Which excitation classes a density-matrix bound needs: singlet dibromocarbene (CBr₂), (14e, 10o)

The model geometry, chosen for the singlet, is C2v, with these bond lengths in Å: each C–Br 1.88. Angle: Br1–C–Br2 110°. H is the Coulomb Hamiltonian of 14 electrons in the 10 natural orbitals of a ¹A₁ CASSCF/def2-SVP solution, with 31 inner orbitals (12 a₁, 4 a₂, 4 b₁, 11 b₂) kept full. This finite model is defined by its integrals in double precision, and its lower bounds say nothing about the continuum.

Orbitals (C2v labels; main atomic weights):
1 (b₂): nonbonding; Br 4p 99%
2 (a₁): nonbonding; Br 4p 96%
3 (a₂): nonbonding π; Br 4p 100%
4 (b₁): π(C–Br); Br 4p 80%, C 2p 20%
5 (a₁): σ(C–Br); C 2s 48%, Br 4p 45%
6 (b₂): σ(C–Br); Br 4p 63%, C 2p 36%
7 (a₁): on C; C 2p 54%, C 2s 31%
8 (b₁): π*(C–Br); C 2p 79%, Br 4p 20%
9 (a₁): σ*(C–Br); Br 4p 41%, C 2p 36%
10 (b₂): σ*(C–Br); C 2p 56%, Br 4p 36%

The determinant Φ with occupations |2222222000⟩ lies at −5181.9043 hartree. E is H's lowest singlet eigenvalue, in millihartree (mEh) from there, and −E will be called the correlation energy. If operators are sorted by whether each index is filled or empty in Φ, which classes tighten the lower bound?

Energy bounds are rounded outwards (lower ones down, upper ones up). The gaps and percentages that follow come from the printed numbers.

⟨H⟩ is linear in the one- and two-electron density matrices (the moments), so its minimum under conditions that every state obeys is a lower bound, here certified in interval arithmetic. The minimizing moments are called the optimum. With annihilators a, occupations n = a†a and their total N, ⟨B†B⟩ ≥ 0 for any linear combination B of monomials aa (D), a†a† (Q) or a†a (G). For aaa (T1) or a†aa (T2), the three-electron terms cancel in ⟨B†B + BB†⟩ ≥ 0. The moments are spin-invariant, and obey the sum rules ⟨X(N − 14)⟩ = ⟨XS_z⟩ = 0 for X = 1 or a†a.

Full CI (1,294 ¹A₁ functions) gives a state Ψ with the leading weights |2222222000⟩ 0.911, |2222220200⟩ 0.020, |2221212101⟩ 0.0074, |2221221110⟩ 0.0059, |2222211011⟩ 0.0059, |2222112011⟩ 0.0051 and occupations 1.999, 1.998, 1.989, 1.974, 1.971, 1.961, 1.925, 0.091, 0.049, 0.045. Ψ proves E ≤ −89.923 and is numerically exact, so a lower bound's gap to that is its own slack. DQG gives E ≥ −99.97 in 0.6 s, a gap of 10.047 mEh, or 11% of the correlation energy.

Write o for an annihilator on the filled orbitals 1, 2, 3, 4, 5, 6 and 7, and v for one on the empty 8, 9 and 10. The column Φ has ⟨B†B⟩, or ⟨B†B + BB†⟩, in Φ for a monomial B on distinct spin orbitals. Moments are uncertified. Barring one class of monomials from the B of DQG gives:
class | monomials | Φ | E ≥ without it | factor on the gap
oo (D) | C(14,2) = 91 | 1 | −101.36 | ×1.14
ov (D) | 14×6 = 84 | 0 | −100.05 | ×1.01
vv (D) | C(6,2) = 15 | 0 | −101.36 | ×1.14
o†o† (Q) | C(14,2) = 91 | 0 | −125.4 | ×3.53
o†v† (Q) | 14×6 = 84 | 0 | −112.4 | ×2.24
v†v† (Q) | C(6,2) = 15 | 1 | −119.2 | ×2.91
o†o (G) | 14×14 = 196 | 0 | −176.2 | ×8.59
o†v (G) | 14×6 = 84 | 0 | −391 | ×30.0
v†o (G) | 6×14 = 84 | 1 | −358 | ×26.7
v†v (G) | 6×6 = 36 | 0 | −178.9 | ×8.86

Without oo, the optimum violates D, for example on orbitals 7 [on C], 8 [π*(C–Br)] and 10 [σ*(C–Br)]. Take B₁ = a₇↓a₇↑, B₂ = a₈↓a₈↑ and B₃ = a₁₀↓a₁₀↑.
rounded mean of | Ψ | optimum
B₁†B₁ = n₇↑n₇↓ | 0.9505 | 0.9357
B₂†B₂ = n₈↑n₈↓ | 0.0325 | 0.0466
B₃†B₃ = n₁₀↑n₁₀↓ | 0.0098 | 0.0106
B₁†B₂ = a†₇↑a†₇↓a₈↓a₈↑ | −0.1390 | −0.1625
B₁†B₃ = a†₇↑a†₇↓a₁₀↓a₁₀↑ | −0.0519 | −0.0762
B₂†B₃ = a†₈↑a†₈↓a₁₀↓a₁₀↑ | 0.0104 | −0.0025
For B = B₁ + 3B₂ + 4B₃, the last column gives ⟨B†B⟩ = 0.9357 + 9×0.0466 + 16×0.0106 − 6×0.1625 − 8×0.0762 − 24×0.0025 = −0.1199, against 0.4002 in Ψ.

Without o†o†, the optimum violates Q, for example on orbitals 7 [on C] and 8 [π*(C–Br)]. Take B₁ = a†₈↑a†₈↓ and B₂ = a†₇↑a†₇↓.
rounded mean of | Ψ | optimum
B₁†B₁ = (1−n₈↑)(1−n₈↓) = 1 − n₈↑ − n₈↓ + n₈↑n₈↓ | 0.942 | 0.880
B₂†B₂ = (1−n₇↑)(1−n₇↓) = 1 − n₇↑ − n₇↓ + n₇↑n₇↓ | 0.026 | 0.004
B₁†B₂ = a₈↓a₈↑a†₇↑a†₇↓ = a†₇↑a†₇↓a₈↓a₈↑ | −0.139 | −0.179
In the last column the cross term's size exceeds the Cauchy–Schwarz limit √(0.880×0.004) = 0.059. For B = B₁ + 4B₂, ⟨B†B⟩ = 0.880 + 16×0.004 − 8×0.179 = −0.488, against 0.246 in Ψ.

Without o†v, the optimum violates G, for example on orbitals 4 [π(C–Br)], 6 [σ(C–Br)], 8 [π*(C–Br)] and 10 [σ*(C–Br)]. Take B₁ = a†₁₀↓a₆↓, B₂ = a†₈↑a₄↑ and B₃ = a†₆↑a₁₀↑.
rounded mean of | Ψ | optimum
B₁†B₁ = n₆↓(1−n₁₀↓) = n₆↓ − n₆↓n₁₀↓ | 0.972 | 0.866
B₂†B₂ = n₄↑(1−n₈↑) = n₄↑ − n₄↑n₈↑ | 0.954 | 0.803
B₃†B₃ = (1−n₆↑)n₁₀↑ = n₁₀↑ − n₆↑n₁₀↑ | 0.014 | 0.095
B₁†B₂ = a†₆↓a₁₀↓a†₈↑a₄↑ = −a†₆↓a†₈↑a₁₀↓a₄↑ | −0.009 | −0.012
B₁†B₃ = a†₆↓a₁₀↓a†₆↑a₁₀↑ = a†₆↑a†₆↓a₁₀↓a₁₀↑ | −0.070 | −0.279
B₂†B₃ = a†₄↑a₈↑a†₆↑a₁₀↑ = a†₄↑a†₆↑a₁₀↑a₈↑ | 0.038 | 0.262
For B = B₁ − B₂ + 3B₃, the last column gives ⟨B†B⟩ = 0.866 + 0.803 + 9×0.095 + 2×0.012 − 6×0.279 − 6×0.262 = −0.698, against 1.422 in Ψ.

Now add one three-index class to DQG. An eigenvalue is the least value of a condition's mean square over B with coefficients of norm 1, here at the DQG optimum (– if above −10⁻⁵).
class | monomials | Φ | eigenvalue | E ≥ | gap closed
ooo (T1) | C(14,3) = 364 | 1 | – | −99.97 | 0%
oov (T1) | C(14,2)×6 = 546 | 0 | −0.0031 | −99.35 | 6.2%
ovv (T1) | 14×C(6,2) = 210 | 0 | −0.0026 | −99.56 | 4.1%
vvv (T1) | C(6,3) = 20 | 1 | – | −99.97 | 0%
o†oo (T2) | 14×C(14,2) = 1274 | 0 | −0.0022 | −99.59 | 3.8%
o†ov (T2) | 14×14×6 = 1176 | 0 | −0.0048 | −98.41 | 16%
o†vv (T2) | 14×C(6,2) = 210 | 1 | – | −99.97 | 0%
v†oo (T2) | 6×C(14,2) = 546 | 1 | – | −99.97 | 0%
v†ov (T2) | 6×14×6 = 504 | 0 | −0.0040 | −99.30 | 6.7%
v†vv (T2) | 6×C(6,2) = 90 | 0 | – | −99.97 | 0%

Within o†ov, the DQG optimum violates T2, for example on orbitals 5 [σ(C–Br)], 7 [on C] and 9 [σ*(C–Br)]. Take B₁ = a†₇↓a₉↑a₅↑ and B₂ = a†₅↓a₉↑a₅↑ (braces are anticommutators).
rounded mean of | Ψ | DQG
{B₁†, B₁} = n₅↑(1−n₇↓)n₉↑ + (1−n₅↑)n₇↓(1−n₉↑) = n₇↓ − n₅↑n₇↓ + n₅↑n₉↑ − n₇↓n₉↑ | 0.0064 | 0.0031
{B₂†, B₂} = n₅↑(1−n₅↓)n₉↑ + (1−n₅↑)n₅↓(1−n₉↑) | 0.0059 | 0.0019
{B₁†, B₂} = −[n₅↑n₉↑ − (1−n₅↑)(1−n₉↑)]a†₅↓a₇↓ = (1 − n₅↑ − n₉↑)a†₅↓a₇↓ | 0.0047 | 0.0053
In the last column the cross term's size exceeds the Cauchy–Schwarz limit √(0.0031×0.0019) = 0.0024. For B = B₁ − B₂, ⟨B†B + BB†⟩ = 0.0031 + 0.0019 − 2×0.0053 = −0.0056, against 0.0029 in Ψ. Alone, this 2×2 block gives E ≥ −99.80, closing 1.7% of the gap.

Two classes in the same B also bring their cross terms. The best six of the 21 pairs within T1 or T2:
pair | their separate shares | E ≥ | gap closed
o†ov with v†vv | 16% and 0% | −96.78 | 32%
o†oo with v†ov | 3.8% and 6.7% | −96.78 | 32%
o†ov with v†ov | 16% and 6.7% | −97.10 | 29%
o†ov with v†oo | 16% and 0% | −97.20 | 28%
o†oo with o†ov | 3.8% and 16% | −97.33 | 26%
ooo with ovv | 0% and 4.1% | −98.17 | 18%

Across o†ov and v†vv, the DQG optimum violates T2, for example on orbitals 5, 6 [σ(C–Br)], 7 [on C] and 9, 10 [σ*(C–Br)]. Take B₁ = a†₇↓a₁₀↑a₅↑, B₂ = a†₉↓a₁₀↑a₉↑, B₃ = a†₇↓a₉↑a₆↑ and B₄ = a†₆↓a₁₀↑a₆↑.
rounded mean of | Ψ | DQG
{B₁†, B₁} = n₅↑(1−n₇↓)n₁₀↑ + (1−n₅↑)n₇↓(1−n₁₀↑) = n₇↓ − n₅↑n₇↓ + n₅↑n₁₀↑ − n₇↓n₁₀↑ | 0.0134 | 0.0169
{B₂†, B₂} = n₉↑(1−n₉↓)n₁₀↑ + (1−n₉↑)n₉↓(1−n₁₀↑) | 0.0084 | 0.0096
{B₃†, B₃} = n₆↑(1−n₇↓)n₉↑ + (1−n₆↑)n₇↓(1−n₉↑) | 0.0144 | 0.0093
{B₄†, B₄} = n₆↑(1−n₆↓)n₁₀↑ + (1−n₆↑)n₆↓(1−n₁₀↑) | 0.0059 | 0.0075
{B₁†, B₂} = [n₁₀↑ + (1−n₁₀↑)]a†₅↑a†₉↓a₉↑a₇↓ = a†₅↑a†₉↓a₉↑a₇↓ | −0.0034 | −0.0031
{B₁†, B₃} = [(1−n₇↓) + n₇↓]a†₅↑a†₁₀↑a₉↑a₆↑ = a†₅↑a†₁₀↑a₉↑a₆↑ | 0.0096 | 0.0103
{B₁†, B₄} = −[n₁₀↑ + (1−n₁₀↑)]a†₅↑a†₆↓a₇↓a₆↑ = −a†₅↑a†₆↓a₇↓a₆↑ | −0.0025 | −0.0035
{B₂†, B₃} = −[n₉↑ + (1−n₉↑)]a†₇↓a†₁₀↑a₉↓a₆↑ = −a†₇↓a†₁₀↑a₉↓a₆↑ | −0.0056 | −0.0058
{B₂†, B₄} = [n₁₀↑ + (1−n₁₀↑)]a†₆↓a†₉↑a₉↓a₆↑ = a†₆↓a†₉↑a₉↓a₆↑ | −0.0006 | −0.0008
{B₃†, B₄} = −[n₆↑ + (1−n₆↑)]a†₆↓a†₉↑a₁₀↑a₇↓ = −a†₆↓a†₉↑a₁₀↑a₇↓ | −0.0045 | −0.0064
For B = B₁ − B₂ − 2B₃ − B₄, the last column gives ⟨B†B + BB†⟩ = 0.0169 + 0.0096 + 4×0.0093 + 0.0075 + 2×0.0031 − 4×0.0103 + 2×0.0035 − 4×0.0058 − 2×0.0008 − 4×0.0064 = −0.0072, against 0.0171 in Ψ. Alone, this 4×4 block gives E ≥ −99.94, closing 0.3% of the gap.

Across o†oo and v†ov, the DQG optimum violates T2, for example on orbitals 6 [σ(C–Br)], 7 [on C] and 9, 10 [σ*(C–Br)]. Take B₁ = a†₁₀↓a₉↑a₆↑, B₂ = a†₆↓a₇↑a₆↑ and B₃ = a†₉↓a₁₀↑a₆↑.
rounded mean of | Ψ | DQG
{B₁†, B₁} = n₆↑n₉↑(1−n₁₀↓) + (1−n₆↑)(1−n₉↑)n₁₀↓ = n₁₀↓ + n₆↑n₉↑ − n₆↑n₁₀↓ − n₉↑n₁₀↓ | 0.0186 | 0.0190
{B₂†, B₂} = n₆↑(1−n₆↓)n₇↑ + (1−n₆↑)n₆↓(1−n₇↑) | 0.0097 | 0.0080
{B₃†, B₃} = n₆↑(1−n₉↓)n₁₀↑ + (1−n₆↑)n₉↓(1−n₁₀↑) | 0.0079 | 0.0035
{B₁†, B₂} = [n₆↑ + (1−n₆↑)]a†₆↓a†₉↑a₁₀↓a₇↑ = a†₆↓a†₉↑a₁₀↓a₇↑ | 0.0056 | 0.0058
{B₁†, B₃} = −[n₆↑ + (1−n₆↑)]a†₉↑a†₉↓a₁₀↓a₁₀↑ = −a†₉↑a†₉↓a₁₀↓a₁₀↑ | −0.0062 | −0.0059
{B₂†, B₃} = [n₆↑ + (1−n₆↑)]a†₇↑a†₉↓a₁₀↑a₆↓ = a†₇↑a†₉↓a₁₀↑a₆↓ | 0.0008 | 0.0037
For B = B₁ − B₂ + 2B₃, the last column gives ⟨B†B + BB†⟩ = 0.0190 + 0.0080 + 4×0.0035 − 2×0.0058 − 4×0.0059 − 4×0.0037 = −0.0090, against 0.0207 in Ψ. Alone, this 3×3 block gives E ≥ −99.91, closing 0.6% of the gap.

From the best pair, classes are added according to the eigenvalue that they expose at the last optimum.
added | eigenvalue | spin-adapted operators | E ≥ | gap over −E | DQG gap closed | seconds
o†ov, v†vv | −0.0065 | 477 | −96.78 | 7.6% | 32% | 1.2
v†oo | −0.0053 | 687 | −95.01 | 5.7% | 49% | 1.6
o†oo | −0.0025 | 1177 | −93.39 | 3.9% | 65% | 7.4
v†ov | −0.0020 | 1366 | −91.510 | 1.8% | 84% | 8.5
o†vv | −0.00061 | 1450 | −90.513 | 0.66% | 94% | 9.2
ooo, oov, ovv, vvv | not calculated | 1900 | −90.513 | 0.66% | 94% | 10

With 25% of the operators, o†ov and v†vv bring 34% of what all of T1 and T2 bring.